Bounds from closed walks for the mass-imbalanced Hubbard model on the square bilayer at n = 1

Spin-½ electrons move on an infinite two-dimensional lattice with sites A and B in each cell. Each cell's bonds, with the far end's cell offset in brackets, are of two types:
  α: A–A(1,0), B–B(1,0), A–A(0,1), B–B(0,1), with t↑ = 1, t↓ = 0.6
  β (between the layers): A–B, with t↑ = 2, t↓ = 1.2
Each site has five bonds.

  H = Σ_bonds [−t↑ T↑_ij − t↓ T↓_ij] + Σ_sites U d_i,

with T↑_ij = c†_i↑ c_j↑ + h.c., T↓_ij = c†_i↓ c_j↓ + h.c., n_i = n_i↑ + n_i↓ and d_i = n_i↑ n_i↓. Here U = 2. There is n = 1 electron per site, with any magnetization, and e is the ground-state energy per site. What do closed walks prove about e and ⟨d⟩?

Bounds are rounded outwards (lower ones down, upper ones up). Gaps come from the printed bounds, as does the percentage after “at least”, which is rounded down.

The Langer–Mattis bound. The lattice is bipartite, so averaging over particle–hole conjugation makes every ⟨n_iσ⟩ = ½. Then b_iσ = (2n_i,−σ − 1)c_iσ has {b, b†} = 1 and ⟨{c, b†}⟩ = 0, so c and b obey Pauli's principle as two orbitals would. Since d = (c†b + b†c)/4 + n_σ/2, H is quadratic in them apart from U/4 per site, and a level ε of the spin-up hopping matrix gives the block [[ε, 0.3125], [0.3125, 0]] for spin up and 0.6 times that for spin down, with U shared in the ratio of the hoppings. Filling the negative levels gives
  e ≥ 0.5 − avg √(0.64ε² + 0.25),
where avg is the mean over that matrix's spectrum. The Fermi sea of the mean hopping in a staggered magnetic field ±Δ has ⟨d_i⟩ = ¼ − m_i², m_i being its staggered shift of ⟨n_i↑⟩. With |U|m² ≥ 2Δm − Δ²/|U|,
  e ≤ 0.5 + Δ²/2 − avg √(0.64ε² + Δ²).

At wave vector k the levels solve ε² + (4 cos k₁ + 4 cos k₂)ε + 2 cos 2k₁ + 4 cos(k₁ + k₂) + 4 cos(k₁ − k₂) + 2 cos 2k₂ = 0. Let w count the walks of j steps to each site, weighted by the product of their t. Then Σw², averaged over the start, is M_2j = avg ε^2j.
  From A (and likewise B), by j:
    1: 2 on B; 1 on A(−1,0), A(0,−1), A(0,1), A(1,0). Σw² = 8.
    2: 8 on A; 4 on B(−1,0), B(0,−1), B(0,1), B(1,0); 2 on A(−1,−1), A(−1,1), A(1,−1), A(1,1); 1 on A(−2,0), A(0,−2), A(0,2), A(2,0). Σw² = 148.
    3: 32 on B; 21 on 4 sites; 12 on 4 sites; 6 on 4 sites; 3 on 8 sites; 1 on 4 sites. Σw² = 3584.
    4: 148 on A; 104 on 4 sites; 72 on 4 sites; 40 on 4 sites; 24 on 8 sites; 8 on 4 sites; 6 on 4 sites; 4 on 8 sites; 1 on 4 sites. Σw² = 97444.
    5: 712 on B; 540 on 4 sites; 400 on 4 sites; 240 on 4 sites; 170 on 8 sites; 65 on 4 sites; 60 on 4 sites; 40 on 8 sites; 10 on 12 sites; 5 on 8 sites; 1 on 4 sites. Σw² = 2820448.
    6: 3584 on A; 2832 on 4 sites; 2220 on 4 sites; 1425 on 4 sites; 1080 on 8 sites; 480 on 4 sites; 460 on 4 sites; 330 on 8 sites; 120 on 8 sites; 96 on 4 sites; 60 on 8 sites; 20 on 4 sites; 15 on 8 sites; 12 on 4 sites; 6 on 8 sites; 1 on 4 sites. Σw² = 84917584.
So M_2 = 8, M_4 = 148, M_6 = 3584, M_8 = 97444, M_10 = 2820448 and M_12 = 84917584.

In x = ε², the square root has negative even derivatives and positive odd ones. So Gauss's quadrature overestimates its mean, and Radau's, with an extra node at x = 0, underestimates it.
  One Gauss node, at M_2: e ≥ 0.5 − √(0.64 × 8 + 0.25) ≥ −1.8174.
  One Radau node, at M_4/M_2 = 18.5 with weight M_2²/M_4 = 16/37, and Δ = 0.6: 0.5 + 0.18 − (21/37) × 0.6 − (16/37)√(0.64 × 18.5 + 0.36) gives e ≤ −1.1709.
More nodes are zeros of the orthogonal polynomials P_(j+1) = εP_j − a_j P_(j−1), with a_j = 8, 10.5, 141/14, 2710/329, ≈9.8441, ≈8.7622. Numbers marked ≈ are rounded from exact fractions, which the later steps use. An equation with ≈ has rounded coefficients, and the nodes solve the exact one. Each sum is of weight × square root, and its bound is certified from unrounded values.
  Gauss, to M_6: 7x² − 200x + 564 = 0 at 3.17220 and 25.39923; 0.78280 × 1.51004 + 0.21720 × 4.06270 ≈ 2.06448, so e ≥ −1.5645.
  Radau, to M_8, Δ = 0.49: 47x² − 1730x + 10949 = 0 at 8.12033 and 28.68818; 0.37127 × 0.49000 + 0.48800 × 2.33176 + 0.14073 × 4.31283 ≈ 1.92677, so e ≤ −1.3067.
  Gauss, to M_10: x³ − 46.653x² + 514.22x − 793.15 ≈ 0 at 1.836342, 14.029254 and 30.786967; 0.627176 × 1.193842 + 0.276280 × 3.037881 + 0.096544 × 4.466952 ≈ 2.019312, so e ≥ −1.5194.
  Radau, to M_12, Δ = 0.4: x³ − 55.415x² + 836.74x − 2834.4 ≈ 0 at 4.75790, 18.56016 and 32.09675; 0.26737 × 0.40000 + 0.47487 × 1.79027 + 0.18709 × 3.46965 + 0.07067 × 4.54994 ≈ 1.92777, so e ≤ −1.3477.
Walks of 16 steps give −1.5039 ≤ e ≤ −1.3634, and of 24 steps give −1.4940 ≤ e ≤ −1.3750, and of 32 steps give −1.4918 ≤ e ≤ −1.3792, in <0.1 s. By Radau's rule the lower formula is at most −1.4902.

Anderson's bound instead spreads one cell of H − μN over equivalent terms of an operator h on the sites A01 A10 A11 B11 A12 A21, numbered from 1, and takes its lowest level over all particle numbers. Sites are named by position, so B10 is site B of cell (1,0). The best weights, at μ = 1, round to
  h = −2.4(T↓_13 + T↓_23 + T↓_35 + T↓_36)/4 − 1.2 T↓_34 − 4(T↑_13 + T↑_23 + T↑_35 + T↑_36)/4 − 2 T↑_34 + 4 d_3 − 2 n_3.
With 0, 1, 2, … electrons the lowest levels are about 0.00, −4.00, −5.635, −5.635, −5.635, −5.635, −5.635, −5.635, −5.635, −5.635, −5.635, −4.00, 0.00. The proved minimum gives e ≥ [−5.6347 + 1 × 2]/2 ≥ −1.8174.
Below, U varies, and the best bounds' gap is relative to |upper bound|.
U | Langer–Mattis | cluster | upper bound | gap
0.5 | −1.7717 | −2.1412 | −1.7406 | 1.8%
1 | −1.6675 | −2.0266 | −1.6184 | 3.0%
2 | −1.4918 | −1.8174 | −1.3792 | 8.2%
4 | −1.2273 | −1.4727 | −0.9838 | 25%
8 | −0.8912 | −0.9935 | −0.5853 | 52%
The cluster is better in no row. At large U the two formulas tend to −10.24/|U| and −5.12/|U|.

At U = 2, a Hartree–Fock state in a doubled cell (local spins up to 0.11, hardly any net spin) improves the upper bound to −1.3834, so at least 3% of the gap between the two 32-step bounds lies on the upper side. Thus −1.4918 ≤ e ≤ −1.3834. The lower bound comes from walks of 32 steps, by a separate certificate that is not shown. Since e is concave in U with slope ⟨d⟩, the chord to U = 8 gives ⟨d⟩ ≥ (−0.8912 + 1.3834)/6 ≥ 0.082, and that to U = 0 gives ⟨d⟩ ≤ (−1.3834 + 1.8894)/2 ≤ 0.253, no better than the obvious ¼. The bound −1.8894 at U = 0 is from the same Gauss rule. Uncertified, the 32-step lower bound's slope is 0.158, and the best trial state has 0.238.